A one-dimensional cluster A₂BC with contact forces

The real line holds two bosons A of mass 9, one particle B of mass 9 and one particle C of mass 1. H = Σpᵢ²/2mᵢ + Σgᵢⱼδ(xᵢ − xⱼ) over six pairs (ħ = 1), where g(AA) = 0, g(AB) = −1, g(AC) = −1 and g(BC) = 1. Is A₂BC stable, and where is the bottom E of its spectrum?

Decimal bounds, including those on the margin of stability, are rounded outwards (lower ones down, upper ones up). Percentages come from the printed bounds.

A pair of reduced mass μ has the cusp exp(−κ|x|), with κ = −μg: κ(AA) = 0 × 9/2 = 0, κ(AB) = 1 × 9/2 = 9/2, κ(AC) = 1 × 9/10 = 9/10 and κ(BC) = −1 × 9/10 = −9/10. So AB is bound at −½ × 9/2 × 1 = −9/4 and AC is bound at −½ × 9/10 × 1 = −9/20.

Hall–Post: the internal kinetic energy is the sum of the pairs' relative ones with weights (mᵢ + mⱼ)/28, and each weight divides that pair's energy. Dropping the BC repulsion leaves E ≥ −2 × (9/4)/(9/14) − 2 × (9/20)/(5/14) = −238/25 = −9.5200.

Barta: E is at least the least Hψ/ψ of any positive ψ. The product ψ of the six cusps cancels every δ, and decays in each gap at the rate a = Σκ of the pairs spanning it. With vᵢ = −∂ᵢ ln ψ/mᵢ, the six orderings up to reflection have
ordering | a | v | Hψ/ψ = −Σ½mv² | probability
AABC | 27/5, 54/5, 9/10 | −3/5, −3/5, 11/10, 9/10 | −81/50 − 81/50 − 1089/200 − 81/200 = −909/100 | 9/52
AACB | 27/5, 54/5, 81/10 | −3/5, −3/5, 27/10, 9/10 | −81/50 − 81/50 − 729/200 − 729/200 = −1053/100 | 1/52
ABAC | 27/5, 9/2, 9/10 | −3/5, 1/10, 2/5, 9/10 | −81/50 − 9/200 − 18/25 − 81/200 = −279/100 | 27/65
ABCA | 27/5, 9/2, 27/5 | −3/5, 1/10, −9/10, 3/5 | −81/50 − 9/200 − 81/200 − 81/50 = −369/100 | 9/130
ACAB | 27/5, 9/2, 81/10 | −3/5, 9/10, −2/5, 9/10 | −81/50 − 81/200 − 18/25 − 729/200 = −639/100 | 3/65
BAAC | 81/10, 9/2, 9/10 | −9/10, 2/5, 2/5, 9/10 | −729/200 − 18/25 − 18/25 − 81/200 = −549/100 | 18/65
The least value, in AACB, proves E ≥ −1053/100 = −10.5300. The probabilities go as 1/Πa, and averaging gives E ≤ −6507/1300 ≤ −5.0053.

The v need not be a gradient. Squaring ∂ᵢ + mᵢvᵢ proves E ≥ −max Σ½mv² whenever the separation speeds of two neighbours, before and after their exchange, add up to at least −2g: 0 for AA, 2 for AB, 2 for AC and −2 for BC. The optimum rounds to this, with v reversed and negated in mirror images.
ordering | v | Σ½mv²
AABC | −0.46, −0.46, 0.85, 0.72 | 5.41485
AACB | −0.39, −0.39, 2.38, 0.51 | 5.37155
ABAC | −0.77, −0.02, 0.67, 1.15 | 5.35115
ABCA | −0.78, 0.17, −0.83, 0.69 | 5.35475
ACAB | −0.66, 0.55, −0.22, 0.83 | 5.4293
BAAC | −0.88, 0.37, 0.37, 1.16 | 5.3897
In ABAC, for instance, AB has 0.75 + 1.25 = 2 with BAAC, BA has 0.69 + 1.31 = 2 with AABC and AC has 0.48 + 1.52 = 2 with ABCA. Hence E ≥ −5.4293.

For an upper bound, let the rate in a gap depend freely on the two groups that it separates: a = 5.9 for A–ABC, 7.9 for B–A₂C, 1 for C–A₂B, 9.7 for A₂–BC and 5.4 for AB–AC.
ordering | probability | v | Σ½mv² | contacts Σga
AABC | 0.2085 | −59/90, −19/45, 29/30, 1 | 7.441 | −9.7 + 1 = −8.7
AACB | 0.0264 | −59/90, −19/45, 1.8, 79/90 | 7.823 | −9.7 + 7.9 = −1.8
ABAC | 0.3745 | −59/90, 1/18, 22/45, 1 | 3.523 | −5.9 − 5.4 − 1 = −12.3
ABCA | 0.0635 | −59/90, 1/18, −0.5, 59/90 | 4.007 | −5.9 + 5.4 − 5.9 = −6.4
ACAB | 0.0474 | −59/90, 0.5, −5/18, 79/90 | 5.873 | −5.9 − 5.4 − 7.9 = −19.2
BAAC | 0.2797 | −79/90, 5/18, 22/45, 1 | 5.390 | −7.9 − 1 = −8.9
The unrounded entries give E ≤ −5.1560, and sums of 3, 8 and 24 such functions, with identical particles told apart and then symmetrized, give −5.1699, −5.2174 and −5.2371 (1.3 s).

Against E ≤ −5.2371, relative gaps are 82% for Hall–Post, 101% for Barta and 2.8% for the unrounded v, whose bound is −5.3838 (20 ms). Dropping the BC repulsion lowers that to −6.383. Uncertified, the optimum's multipliers (and the trial state) give probability 0.309 (0.355) to ABAC, 0.273 (0.270) to BAAC and 0.267 (0.235) to AABC, the trial state's three likeliest orderings, while ⟨δ⟩ is 2.49 (2.80) for AA, 4.77 (4.67) for AB, 0.96 (0.94) for AC and 0.69 (0.75) for BC.

The same bound on the fragments gives thresholds of at least −4.8231 for C + A₂B, −27/10 for AB + AC, at least −2.2836 for A + ABC, at least −1.2536 for B + A₂C and 0 for A₂ + BC. So A₂BC is stable, by at least 0.4140, or about 7.9% of |E|.